Young-diagram inequalities for the SU(4) strip of corner-sharing triangles with pendant sites

For each n ∈ ℤ, the sites aₙ, bₙ and cₙ have four states (colours), P swaps two sites, and

H = Σₙ [P(aₙ, bₙ) + P(bₙ, aₙ₊₁) + P(aₙ, aₙ₊₁) + P(bₙ, cₙ)].

Bound the ground-state energy per cell, e, in exact rationals.

Bounds and percentage ranges are rounded outwards (lower ends down, upper ends up). The gap and percentages come from the printed bounds.

Averaged over n, let x = ⟨P(aₙ, bₙ) + P(bₙ, aₙ₊₁)⟩/2, y = ⟨P(aₙ, aₙ₊₁)⟩ and z = ⟨P(bₙ, cₙ)⟩, so that e = 2x + y + z. A block here is two groups of sites, with one coupling inside each and one between them. The sum P(A) of all swaps in a group equals Σ(column − row) over the boxes of its Young diagram, which has at most four rows and is written by row lengths. The swaps across are P(A; B) = P(A ∪ B) − P(A) − P(B), and α⊗β → γ gives the diagrams of A, B and A ∪ B. A block's lowest level, averaged over its images under the lattice's symmetries, is a linear inequality on the means, and a linear program combines these.

Single bonds give x ≥ −1, y ≥ −1 and z ≥ −1, so e ≥ −2 − 1 − 1 = −4. Such blocks of three or four gain nothing in x, y and z alone.

Blocks of up to five sites:
- P(a₁, b₁, b₂, a₃; a₂) is least for [211]⊗[1] → [2111], at −5 + 2 = −3, so x + y ≥ −3/2 (the last optimum had −2).
- 2P(a₁, a₂; b₁) − P(a₁, a₂) is least for [11]⊗[1] → [111], at 2(−3 + 1) − (−1) = −3, tied with [2]⊗[1] → [21], so 4x − y ≥ −3.
Then e = (6/5)(x + y) + (1/5)(4x − y) + z ≥ −9/5 − 3/5 − 1 = −17/5 = −3.4. An optimal point is x = −9/10, y = −3/5, z = −1. Such blocks of six gain nothing in x, y and z alone.

Bring in the uncoupled p = ⟨P(aₙ, cₙ) + P(cₙ, aₙ₊₁)⟩/2, which must cancel in the end:
- P(a₁, b₁, c₁, b₂, a₃; a₂) is least for [221]⊗[1] → [2211], at −5 + 2 = −3, tied with [311]⊗[1] → [3111], so 2x + 2y + p ≥ −3.
- 2P(a₁, c₁; b₁) − P(a₁, c₁) is least for [11]⊗[1] → [111], at 2(−3 + 1) − (−1) = −3, tied with [2]⊗[1] → [21], so 2x + 2z − p ≥ −3.
Then e = (1/2)(2x + 2y + p) + (1/2)(2x + 2z − p) ≥ −3/2 − 3/2 = −3. An optimal point is x = −3/4, y = −1/2, z = −1, p = −1/2.

All two-group blocks of up to six among seven consecutive sites (ordered a₁, b₁, c₁, a₂, …), with 13 unknowns, stay at −3. The uncoupled p was picked with hindsight, by trying subsets of the means in this program's certificate.

From above, take products of antisymmetrized blocks. A swap is −1 inside one, and between blocks its mean is the chance of equal colours. Periods of 1, 2, 3 and 4 cells were searched.
- Single sites, repeated every two cells: give colour 1 to a₁, c₁, c₂, colour 2 to b₁, b₂ and colour 3 to a₂. Then x = 0, y = 0 and z = 0, so e ≤ 0.
- Pairs, repeated every two cells: antisymmetrize a₁a₂ in colours {1, 2}, b₁c₁ in colours {3, 4} and b₂c₂ in colours {3, 4}. Then x = 0, y = (−1 + 1/2)/2 = −1/4 and z = −1, so e ≤ −5/4 = −1.25.
- Up to four sites, repeated every two cells: antisymmetrize a₁b₁c₁a₂ in a singlet and b₂c₂ in colours {1, 2}. Then x = (−2×1 + 2×1/4)/4 = −3/8, y = (−1 + 1/4)/2 = −3/8 and z = −1, so e ≤ −17/8 = −2.125.

Numerically, weighted clusters of 8 sites certify e ≥ −2.764 (1 s for the best cluster tried), and a matrix-product state of bond dimension 32 certifies e ≤ −2.559 (5 s). The gap between the rational bounds −3 and −17/8 is 0.875, about 25% of the best upper bound's depth below the infinite-temperature energy of 1. By the numerical bounds, the rational lower bound's own error is 26 to 51% of that gap.

The matrix-product state has x = −0.617, y = −0.449, z = −0.877 and p = −0.222 (uncertified). Its excess over −3, which includes its own error, is the sum of each inequality's slack times its multiplier:

inequality | slack | multiplier | product
2x + 2y + p ≥ −3 | 0.646 | 1/2 | 0.323
2x + 2z − p ≥ −3 | 0.234 | 1/2 | 0.117

These products, from the rounded means, add up to 0.440.